Bounds from closed walks for the Hubbard model on a chain with hexagons and five sites per cell at n = 1

Spin-½ electrons move on an infinite one-dimensional lattice with sites A, B, C, D and E in each cell. Each cell's bonds, with the far end's cell offset in brackets, are of three types:
  α: A–B, B–C
  β: C–E, E–A(1)
  γ: D–E, E–D(1)
Coordination numbers are 2 for A, B, C and D, and 4 for E.

  H = −Σ_bonds t T_ij + Σ_sites U d_i,

with T_ij = Σ_σ (c†_iσ c_jσ + h.c.), n_i = n_i↑ + n_i↓ and d_i = n_i↑ n_i↓. Here t = 1 and U = 16. There is n = 1 electron per site, and e is the ground-state energy per site. What do closed walks prove about e and ⟨d⟩?

Bounds are rounded outwards (lower ones down, upper ones up). Gaps come from the printed bounds, as does the percentage after “at least”, which is rounded down.

The Langer–Mattis bound. The lattice is bipartite, with A, C and D on one side and B and E on the other, so averaging over particle–hole conjugation makes every ⟨n_iσ⟩ = ½. Then b_iσ = (2n_i,−σ − 1)c_iσ has {b, b†} = 1 and ⟨{c, b†}⟩ = 0, so c and b obey Pauli's principle as two orbitals would. Since d = (c†b + b†c)/4 + n_σ/2, H is quadratic in them apart from U/4 per site, and a level ε of the hopping matrix gives the block [[ε, 2], [2, 0]] for each spin. Filling the negative levels gives
  e ≥ 4 − avg √(ε² + 16),
where avg is the mean over that matrix's spectrum. The Fermi sea in a staggered magnetic field ±Δ has ⟨d_i⟩ = ¼ − m_i², m_i being its staggered shift of ⟨n_i↑⟩. With |U|m² ≥ 2Δm − Δ²/|U|,
  e ≤ 4 + Δ²/16 − avg √(ε² + Δ²).

At wave number k the levels solve ε⁵ − (6 + 2 cos k)ε³ + (6 + 2 cos k)ε = 0. Let w count the walks of j steps to each site. Then Σw², averaged over the start, is M_2j = avg ε^2j.
  From A (and likewise C), by j:
    1: 1 on E(−1), B. Σw² = 2.
    2: 2 on A; 1 on C(−1), D(−1), C, D. Σw² = 8.
    3: 5 on E(−1); 3 on B; 2 on E; 1 on E(−2), B(−1). Σw² = 40.
    4: 8 on A; 7 on D; 6 on C(−1), D(−1); 5 on C; 2 on A(−1), A(1), D(1); 1 on C(−2), D(−2). Σw² = 224.
    5: 27 on E(−1); 16 on E; 13 on B; 10 on E(−2); 8 on B(−1); 2 on B(1), E(1); 1 on E(−3), B(−2). Σw² = 1328.
  From B, by j:
    1: 1 on A, C. Σw² = 2.
    2: 2 on B; 1 on E(−1), E. Σw² = 6.
    3: 3 on A, C; 2 on D; 1 on C(−1), D(−1), A(1), D(1). Σw² = 26.
    4: 7 on E(−1), E; 6 on B; 1 on E(−2), B(−1), B(1), E(1). Σw² = 138.
    5: 14 on D; 13 on A, C; 8 on C(−1), D(−1), A(1), D(1); 2 on A(−1), C(1); 1 on C(−2), D(−2), A(2), D(2). Σw² = 802.
    6: 43 on E(−1), E; 26 on B; 12 on E(−2), E(1); 10 on B(−1), B(1); 1 on E(−3), B(−2), B(2), E(2). Σw² = 4866.
  From D, by j:
    1: 1 on E(−1), E. Σw² = 2.
    2: 2 on D; 1 on C(−1), D(−1), A, C, A(1), D(1). Σw² = 10.
    3: 5 on E(−1), E; 2 on B; 1 on E(−2), B(−1), B(1), E(1). Σw² = 58.
    4: 10 on D; 7 on A, C; 6 on C(−1), D(−1), A(1), D(1); 2 on A(−1), C(1); 1 on C(−2), D(−2), A(2), D(2). Σw² = 354.
    5: 29 on E(−1), E; 14 on B; 10 on E(−2), E(1); 8 on B(−1), B(1); 1 on E(−3), B(−2), B(2), E(2). Σw² = 2210.
  From E, by j:
    1: 1 on C, D, A(1), D(1). Σw² = 4.
    2: 4 on E; 1 on E(−1), B, B(1), E(1). Σw² = 20.
    3: 5 on C, D, A(1), D(1); 2 on A, C(1); 1 on C(−1), D(−1), A(2), D(2). Σw² = 112.
    4: 20 on E; 9 on E(−1), E(1); 7 on B, B(1); 1 on E(−2), B(−1), B(2), E(2). Σw² = 664.
    5: 29 on D, D(1); 27 on C, A(1); 16 on A, C(1); 10 on C(−1), D(−1), A(2), D(2); 2 on A(−1), C(2); 1 on C(−2), D(−2), A(3), D(3). Σw² = 4064.
Carried on to j = 6, this gives M_2 = (2 × 2 + 2 + 2 + 4)/5 = 2.4, M_4 = (2 × 8 + 6 + 10 + 20)/5 = 10.4, M_6 = (2 × 40 + 26 + 58 + 112)/5 = 55.2, M_8 = (2 × 224 + 138 + 354 + 664)/5 = 320.8, M_10 = 1946.4 and M_12 = 12096.8.

In x = ε², the square root has negative even derivatives and positive odd ones. So Gauss's quadrature overestimates its mean, and Radau's, with an extra node at x = 0, underestimates it.
  One Gauss node, at M_2: e ≥ 4 − √(2.4 + 16) ≥ −0.2896.
  One Radau node, at M_4/M_2 = 13/3 with weight M_2²/M_4 = 36/65, and Δ = 7.9: 4 + 3.900625 − (29/65) × 7.9 − (36/65)√(13/3 + 62.41) gives e ≤ −0.1487.
More nodes are zeros of the orthogonal polynomials P_(j+1) = εP_j − a_j P_(j−1), with a_j = 2.4, 29/15, 190/87, 846/551, 1131/893, 5149/1833. Each sum is of weight × square root, and its bound is certified from unrounded values.
  Gauss, to M_6: 29x² − 189x + 152 = 0 at 0.93974 and 5.57751; 0.68514 × 4.11579 + 0.31486 × 4.64516 ≈ 4.28247, so e ≥ −0.2825.
  Radau, to M_8, Δ = 7.9: 19x² − 153x + 226 = 0 at 1.94870 and 6.10393; 0.24956 × 7.90000 + 0.52480 × 8.02239 + 0.22564 × 8.27731 ≈ 8.04937, so e ≤ −0.1487.
  Gauss, to M_10: 47x³ − 438x² + 947x − 312 = 0 at 0.40044, 2.64048 and 6.27823; 0.42324 × 4.04975 + 0.38224 × 4.31746 + 0.19452 × 4.71998 ≈ 4.28245, so e ≥ −0.2825.
  Radau, to M_12, Δ = 7.9: 39x³ − 473x² + 1668x − 1562 = 0 at 1.48572, 4.15585 and 6.48664; 0.20819 × 7.90000 + 0.46455 × 7.99348 + 0.17719 × 8.15879 + 0.15007 × 8.30040 ≈ 8.04937, so e ≤ −0.1487.
Walks of 16, 24 or 32 steps give −0.2825 ≤ e ≤ −0.1487, in <0.1 s. By Radau's rule the lower formula is at most −0.2824.

Anderson's bound instead spreads one cell of H − μN over equivalent terms of an operator h on the sites E0 A1 B1 C1 D1 E1, numbered from 1, and takes its lowest level over all particle numbers. Sites are named by position, so B1 is site B of cell 1. The best weights, at μ = 8, round to
  h = −2(T_23 + T_34)/2 − 2(T_12 + T_46)/2 − 2(T_15 + T_56)/2 + 32(d_2 + d_4)/2 + 16 d_3 + 16 d_5 + 16(d_1 + d_6)/2 − 16(n_2 + n_4)/2 − 8 n_3 − 8 n_5 − 8(n_1 + n_6)/2.
With 0, 1, 2, … electrons the lowest levels are about 0.00, −9.54, −18.23, −26.34, −33.31, −37.58, −41.288, −37.58, −33.31, −26.34, −18.23, −9.54, 0.00. The proved minimum gives e ≥ [−41.2883 + 8 × 5]/5 ≥ −0.2577.
Below, U varies, and the best bounds' gap is relative to |upper bound|.
U | Langer–Mattis | cluster | upper bound | gap
4 | −0.7537 | −0.8376 | −0.5397 | 40%
8 | −0.4965 | −0.4905 | −0.2913 | 68%
16 | −0.2825 | −0.2577 | −0.1487 | 73%
32 | −0.1476 | −0.1309 | −0.0748 | 75%
64 | −0.0747 | −0.0657 | −0.0374 | 76%
The cluster is better at U = 8, 16, 32 and 64. At large U the two formulas tend to −4.8/|U| and −2.4/|U|.

At U = 16, a matrix-product state of bond dimension 100 improves the upper bound to −0.1886, so at least 29% of the gap between the two 32-step bounds lies on the upper side. Thus −0.2577 ≤ e ≤ −0.1886. The lower bound comes from the cluster, as worked above. Since e is concave in U with slope ⟨d⟩, the chord to U = 32 gives ⟨d⟩ ≥ (−0.1309 + 0.1886)/16 ≥ 0.003, and that to U = 8 gives ⟨d⟩ ≤ (−0.1886 + 0.4905)/8 ≤ 0.038. Uncertified, the lower formula's slope is 0.016, and the best trial state has 0.011.